Bounds on the magnetization curve of the mixed-spin (1/2, 1) Heisenberg antiferromagnet on a bond-depleted body-centred cubic lattice, J = (1, 1, 1)

Spins 1/2 (A sites) and 1 (B sites) sit on an infinite body-centred cubic lattice with 1/6 of its bonds removed. Its 3D cell has three sites (A, B1, B2), and B1(1,1,0) is B1 shifted by (1,1,0) cells. Each cell's ten bonds form three symmetry classes:
class 1, J₁ = 1: A–B1, A–B1(1,1,0), A–B2, A–B2(1,1,0) (making one-dimensional strands)
class 2, J₂ = 1: B1–B2(0,0,1), B1–B2(−1,−1,1) (making chains)
class 3, J₃ = 1: A–B1(1,0,0), A–B1(0,1,0), A–B2(1,0,0), A–B2(0,1,0) (making one-dimensional strands)
H = Σ J Sᵢ·Sⱼ − h Σ Sᶻᵢ counts each bond once, with ħ = 1. Bound the ground-state energy per site e at every h ≥ 0, and the field h* at which all spins become polarized.

Decimal bounds and ranges are rounded outwards (lower ends down, upper ends up). Gaps come from the rounded bounds.

Let c₁, c₂, c₃ be the mean of ⟨S·S⟩ over each class, and m that of ⟨Sᶻ⟩, which by site letter is m = (1/3)m(A) + (2/3)m(B). Then e = (4/3)c₁ + (2/3)c₂ + (4/3)c₃ − hm. A piece with total spin T has Tᶻ ≤ T, so any rising line under its levels, plotted against T, is an operator inequality in Tᶻ. Averaged over the piece's symmetry copies, it holds for these means in any state. S₁, S₂, … are a piece's spins as listed, and a sum of spins shares its letter with its quantum number.

The bond A–B1 has levels −1, 1/2 at T = 1/2, 3/2, so c₁ ≥ max[−1, (3/2)m(A) + (3/2)m(B) − 7/4].
The bond B1–B2(0,0,1) has levels −2, −1, 1 at T = 0, 1, 2, so c₂ ≥ max[−2, 2m(B) − 2, 4m(B) − 3].
The bond A–B1(1,0,0) likewise gives c₃ ≥ max[−1, (3/2)m(A) + (3/2)m(B) − 7/4].
(a) On the eight-arm star {A, B1, B2, B1(1,0,0), B1(0,1,0), B2(1,0,0), B2(0,1,0), B1(1,1,0), B2(1,1,0)}, K = S₂+…+S₉ and T = S₁+K give S₁·K = (1/2)T(T+1) − (1/2)K(K+1) − 3/8. Its lowest level for each T is −1, −3/2, −2, −5/2, −3, −7/2, −4, −9/2, 4 at T = 1/2, 3/2, 5/2, 7/2, 9/2, 11/2, 13/2, 15/2, 17/2, and Tᶻ averages to m(A) + 8m(B). So
  4c₁ + 4c₃ ≥ max[−9/2, (17/2)m(A) + 68m(B) − 273/4].
(b) On the complete bipartite graph of 2 + 3 sites {B1, B2, A, A(−1,0,0), A(0,−1,0)}, K = S₁+S₂, L = S₃+S₄+S₅ and T = K+L give K·L = (1/2)T(T+1) − (1/2)L(L+1) − (1/2)K(K+1). Its lowest level for each T is −9/2, −3, −1/2, 3 at T = 1/2, 3/2, 5/2, 7/2, and Tᶻ averages to 3m(A) + 2m(B). So
  2c₁ + 4c₃ ≥ max[−9/2, (9/2)m(A) + 3m(B) − 21/4, (15/2)m(A) + 5m(B) − 27/4, (21/2)m(A) + 7m(B) − 37/4].
(c) On the six-arm star {B1, A, A(−1,0,0), A(0,−1,0), A(−1,−1,0), B2(0,0,1), B2(−1,−1,1)}, K = S₂+…+S₇ and T = S₁+K give S₁·K = (1/2)T(T+1) − (1/2)K(K+1) − 1. Its lowest level for each T is −2, −3, −4, −5, −1, 4 at T = 0, 1, 2, 3, 4, 5, and Tᶻ averages to 4m(A) + 3m(B). So
  2c₁ + 2c₂ + 2c₃ ≥ max[−5, 16m(A) + 12m(B) − 17, 20m(A) + 15m(B) − 21].
(d) On the complete bipartite graph of 2 + 4 sites {A, A(1,0,0), B1(1,0,0), B2(1,0,0), B1(1,1,0), B2(1,1,0)}, K = S₁+S₂, L = S₃+S₄+S₅+S₆ and T = K+L give K·L = (1/2)T(T+1) − (1/2)L(L+1) − (1/2)K(K+1). Its lowest level for each T is −2, −3, −4, −5, −1, 4 at T = 0, 1, 2, 3, 4, 5, and Tᶻ averages to 2m(A) + 4m(B). So
  4c₁ + 4c₃ ≥ max[−5, 8m(A) + 16m(B) − 17, 10m(A) + 20m(B) − 21].

Minimizing e under these, with c₁ ≤ 1/2, c₂ ≤ 1, c₃ ≤ 1/2, |m(A)| ≤ 1/2 and |m(B)| ≤ 1, gives a broken line:
h | optimal c₁, c₂, c₃ | optimal m(A), m(B) | e ≥
0 to 42/13 | −183/224, −11/8, −69/224 | 13/42, 5/16 | −29/12 − (157/504)h
42/13 to 20/3 | −3/4, −1, −3/8 | 1/6, 1/2 | −13/6 − (7/18)h
20/3 to 68/9 | −125/192, 23/72, −91/192 | −7/72, 239/288 | −139/108 − (25/48)h
68/9 to 124/13 | −17/29, 9/29, −53/116 | −3/58, 24/29 | −103/87 − (31/58)h
124/13 to 32/3 | −19/88, 6/11, −19/88 | 3/22, 39/44 | −7/33 − (7/11)h
32/3 to 34/3 | −1/8, 2/3, −1/8 | 1/6, 11/12 | 1/9 − (2/3)h
above 34/3 | 1/2, 1, 1/2 | 1/2, 1 | 2 − (5/6)h
As e is concave in h, and its slope is at least −5/6, only the corners need proof, each by a positive combination of the inequalities. For example:
  h = 0: e = (2/3)(c₁ + c₃) + (2/3)(c₁ + c₂ + c₃) ≥ −3/4 − 5/3 = −29/12
  h = 68/9: e = (8/27)(2c₁ − 3m(A) − 3m(B)) + (2/3)(c₂ − 4m(B)) + (4/27)(4c₁ + 8c₃ − 9m(A) − 6m(B)) + (4/27)(c₁ + c₃ − 2m(A) − 4m(B)) ≥ −28/27 − 2 − 14/9 − 17/27 = −47/9
  h = 34/3: e = (4/9)(2c₁ − 3m(A) − 3m(B)) + (2/3)(c₂ − 4m(B)) + (4/9)(2c₃ − 3m(A) − 3m(B)) + (2/9)(2c₁ + 2c₃ − 5m(A) − 10m(B)) ≥ −14/9 − 2 − 14/9 − 7/3 = −67/9

Trial states give upper bounds. In the cone state the spins have azimuth 0° at A, 180° at B1, 180° at B2, advancing by 0°, 0° and 180° per cell along the axes, and one polar angle θ. So e ≤ −2 sin²θ + 2 cos²θ − (5/6)h cos θ, which is least at cos θ = (5/48)h, up to 1.
State 1 has A down and the rest up: c₁ = −1/2, c₂ = 1, c₃ = −1/2 and m = 1/2, so e ≤ −2/3 − (1/2)h.
State 2 has all spins up: c₁ = 1/2, c₂ = 1, c₃ = 1/2 and m = 5/6, so e ≤ 2 − (5/6)h.

The pieces are added one at a time below. Gaps are relative to 2.000, the size of the trial energy at h = 0. The last column is what the inequalities allow once e is at most the trial energy, before that is rounded.
h | e ≥ from bonds | with (a) | with (b) | with (c) | with (d) | e ≤ | gap | m over its saturated value
0 | −4.000 | −2.834 | −2.834 | −2.417 | −2.417 | −2.000 (cone) | 21% | ≤ 0.50
2 | −4.334 | −3.167 | −3.167 | −3.040 | −3.040 | −2.173 (cone) | 43% | ≤ 0.66
4 | −4.667 | −3.889 | −3.723 | −3.723 | −3.723 | −2.694 (cone) | 51% | 0.08 to 0.78
6 | −5.334 | −4.750 | −4.500 | −4.500 | −4.500 | −3.666 (state 1) | 42% | 0.25 to 0.85
8 | −6.000 | −5.612 | −5.535 | −5.535 | −5.460 | −4.777 (cone) | 34% | 0.35 to 0.96
10 | −7.000 | −6.778 | −6.723 | −6.723 | −6.576 | −6.333 (state 2) | 12% | 0.56 to 1.00

Above h = 34/3 the lower bound equals the polarized state's energy, so h* ≤ 34/3. The cone is lower than that state up to h = 48/5. Small tilts εu, with u = 5, −2, −2 on A, B1, B2 and reversed with each step along the third axis, do better. As Σ(uᵢ − uⱼ)² is 196, 32 and 196 by class, they change a cell's energy by ε²/2 times hΣSᵢuᵢ² − ΣJSᵢSⱼ(uᵢ − uⱼ)² = (41/2)h − 228, which is negative for h < 456/41. So 11.121 ≤ h* ≤ 11.334.